Weighted cluster bounds for the spinless t–V model on a branched chain with five sites per cell at n = 1/2

Spinless fermions move on an infinite one-dimensional lattice with sites A, B, C, D and E in each cell. Each cell's bonds, with the far end's cell offset in brackets, are of three types:
  α: A–D, B–E
  β: B–C, C–D(1)
  γ: B–D
Coordination numbers are 1 for A and E, 3 for B and D, and 2 for C.

  H = Σ_bonds [−t T_ij + V q_i q_j],

with T_ij = c†_i c_j + h.c. and q_i = n_i − ½. Here t = 1 and V = 0.5. There are n = 1/2 fermions per site, or 5/2 per cell, and e is the ground-state energy per site. How well do clusters of 2 to 14 sites bound e from below?

Bounds are rounded outwards (lower ones down, upper ones up). Unless stated otherwise, gaps and percentages come from the printed numbers.

Single bonds. First write H as a sum of two-site operators h.
  α, 2 per cell (1 = A, 2 = D): h = −T_12 + 0.5 q_1 q_2. With N = 0 to 2 fermions the lowest levels are 0.125, −1.125 and 0.125.
  β, 2 per cell (1 = B, 2 = C): the same h as α.
  γ, 1 per cell (1 = B, 2 = D): the same h as α.
The minima add, so e ≥ [2 × (−1.125) + 2 × (−1.125) − 1.125]/5 = −1.1250.

Upper bounds come from trial states. Uncorrelated sites, filled at random, have energy 0. A Hartree–Fock state in a doubled cell (densities that differ by up to 0.41 on equivalent sites) gives e ≤ −0.629453. A matrix-product state of bond dimension 16 gives e ≤ −0.630979. A gap is the distance from a lower bound to −0.630979, relative to the energy 0.630979 gained over the uncorrelated sites.

Anderson's clusters. Averaging a ground state over the lattice's symmetries keeps its energy and gives equivalent terms equal means. The equivalent sites are A ~ E and B ~ D. So if a cluster operator h has the same total coefficient, for each type of term, as one cell of H, then 5e = ⟨h⟩, which is at least the lowest level λ of h over all sectors of particle number. Particle–hole symmetry makes a chemical potential unnecessary. A cluster's means refer to the lowest state of h, or to a mixture if there are several. Several clusters (I, II, …) may share h, and then their λ add. In equal sharing, each of them counts once for every symmetric copy that it has per cell. The table gives the lower bound on e when each total is shared equally, and when the shares are optimized. Sites are named by position, so B1 is site B of cell 1.
row | sites | shape | bonds | largest sector | equal weights | optimized | gap | seconds
(a) | A0 B0 D0; B0 C0 E0 | path; path | 1α 1γ; 1α 1β | 3 | −0.802532 | −0.791029 | 25% | <0.1
(b) | B0 C0 D0 E0 | star | 1α 1β 1γ | 6 | −0.652392 | −0.652392 | 3.4% | <0.1
(c) | A0 B0 C0 D0 E0 | tree | 2α 1β 1γ | 10 | −0.745793 | −0.651394 | 3.2% | <0.1
(d) | B0 C0 D0 E0 D1 | tree | 1α 2β 1γ | 10 | −0.745793 | −0.650794 | 3.1% | <0.1
(e) | C0 A1 B1 C1 D1 E1 | tree | 2α 2β 1γ | 20 | −0.650323 | −0.650323 | 3.1% | <0.1
(f) | A0 B0 C0 D0 E0 A1 D1 | tree | 3α 2β 1γ | 35 | −0.689152 | −0.645634 | 2.3% | 0.1
(g) | B0 C0 A1 B1 C1 D1 E1 | tree | 2α 3β 1γ | 35 | −0.700364 | −0.650095 | 3.0% | 0.2
(h) | B0 C0 E0 A1 B1 C1 D1 E1 | tree | 3α 3β 1γ | 70 | −0.653957 | −0.644472 | 2.1% | 0.2
(i) | B0 C0 A1 B1 C1 D1 E1 D2 | tree | 2α 4β 1γ | 70 | −0.744696 | −0.650095 | 3.0% | 0.1
(j) | A0 B0 C0 D0 E0 A1 B1 D1 E1 | tree | 4α 2β 2γ | 126 | −0.693366 | −0.632772 | 0.28% | 0.1
(k) | B0 C0 D0 E0 A1 B1 C1 D1 E1 | tree | 3α 3β 2γ | 126 | −0.643577 | −0.632812 | 0.29% | 0.3
(l) | A0 B0 C0 D0 E0 A1 B1 C1 D1 E1 | tree | 4α 3β 2γ | 252 | −0.668980 | −0.632515 | 0.24% | 0.5
(m) | B0 C0 D0 E0 A1 B1 C1 D1 E1 D2 | tree | 3α 4β 2γ | 252 | −0.683682 | −0.632812 | 0.29% | 0.5
(n) | A0 B0 C0 D0 E0 A1 B1 C1 D1 E1 A2 D2 | tree | 5α 4β 2γ | 924 | −0.661473 | −0.632510 | 0.24% | 2
(o) | B0 C0 A1 B1 C1 D1 E1 A2 B2 C2 D2 E2 | tree | 4α 5β 2γ | 924 | −0.669785 | −0.632318 | 0.21% | 4
(p) | A0 B0 C0 D0 E0 A1 B1 C1 D1 E1 A2 B2 D2 E2 | tree | 6α 4β 3γ | 3432 | −0.669009 | −0.631814 | 0.13% | 4
(q) | B0 C0 D0 E0 A1 B1 C1 D1 E1 A2 B2 C2 D2 E2 | tree | 5α 5β 3γ | 3432 | −0.639755 | −0.631784 | 0.13% | 13
With equal weights (c), (d), (f), (g), (h), (i), (j), (l), (m), (n), (o) and (p) each lose to some smaller cluster. Optimized, (j) with 9 sites beats every equal-weight row.

Number the sites as listed, from 1. Row (a) has bonds α 13, γ 23 in I and α 13, β 12 in II. Its optimized weights round to
  h on I = −0.67 T_13 − T_23 + 0.33 q_1 q_3 + 0.5 q_2 q_3.
  h on II = −1.33 T_13 − 2 T_12 + 0.67 q_1 q_3 + q_1 q_2.
With 0, 1, 2, … fermions the lowest levels are about 0.21, −1.320, −1.320, 0.21 on I; 0.42, −2.635, −2.635, 0.42 on II. The proved minima give e ≥ [−1.319864 − 2.635281]/5 = −0.791029.

Row (c) has bonds α 14 25, β 23, γ 24. Its optimized weights round to
  h = −0.02 T_14 − 1.98 T_25 − 2 T_23 − T_24 − 0.03 q_1 q_4 + 1.03 q_2 q_5 + q_2 q_3 + 0.5 q_2 q_4.
The levels are about 0.62, −3.259, −3.256, −3.256, −3.259, 0.62. The proved minimum gives e ≥ −3.259428/5 ≥ −0.651886. A separate certificate, not shown, has less rounded coefficients, and its own minimum over all particle numbers gives −0.651394.

Row (d) has bonds α 14, β 12 25, γ 13. Its optimized weights round to
  h = −2 T_14 − 1.94 T_12 − 0.06 T_25 − T_13 + q_1 q_4 + 1.11 q_1 q_2 − 0.11 q_2 q_5 + 0.5 q_1 q_3.
The levels are about 0.62, −3.254, −3.254, −3.254, −3.254, 0.62. The proved minimum gives e ≥ −3.253995/5 = −0.650799. A separate certificate with less rounded coefficients gives −0.650794.

Row (j) has bonds α 14 25 68 79, β 23 38, γ 24 78. In its certificate, h is the sum over rows of the coefficient times the average of the operators.
operators | equal share | mean at equal shares (uncertified) | optimized coefficient, rounded
T_ij on α bonds, total −2:
  T_14, T_79 | 1/2 | 0.94 | −0.03
  T_25, T_68 | 1/2 | 0.61 | −1.97
q_i q_j on α bonds, total 1:
  q_1 q_4, q_7 q_9 | 1/2 | −0.22 | −0.04
  q_2 q_5, q_6 q_8 | 1/2 | −0.11 | 1.04
The terms that leave no choice add −2(T_23 + T_38)/2 − (T_24 + T_78)/2 + (q_2 q_3 + q_3 q_8)/2 + 0.5(q_2 q_4 + q_7 q_8)/2.
The levels are about 0.62, −1.69, −3.162, −3.163, −3.164, −3.164, −3.163, −3.162, −1.69, 0.62. The proved minimum gives e ≥ −3.164242/5 ≥ −0.632849. A separate certificate with less rounded coefficients gives −0.632772. Equal weights let ⟨T_14⟩ exceed ⟨T_25⟩ by 0.33, and the optimum brings both to about 0.73. Sites 1 and 9 end up nearly unused.

Reweighting (j) gains 0.060594, or 97% of its gap at equal weights. By the unrounded bounds of separate runs, reweighting only T_ij gives 87% of that gain and only q_i q_j gives 76%.

Result: −0.631784 ≤ e ≤ −0.630979, a gap of 0.13%. The lower bound comes from row (q), by a separate certificate that is not shown.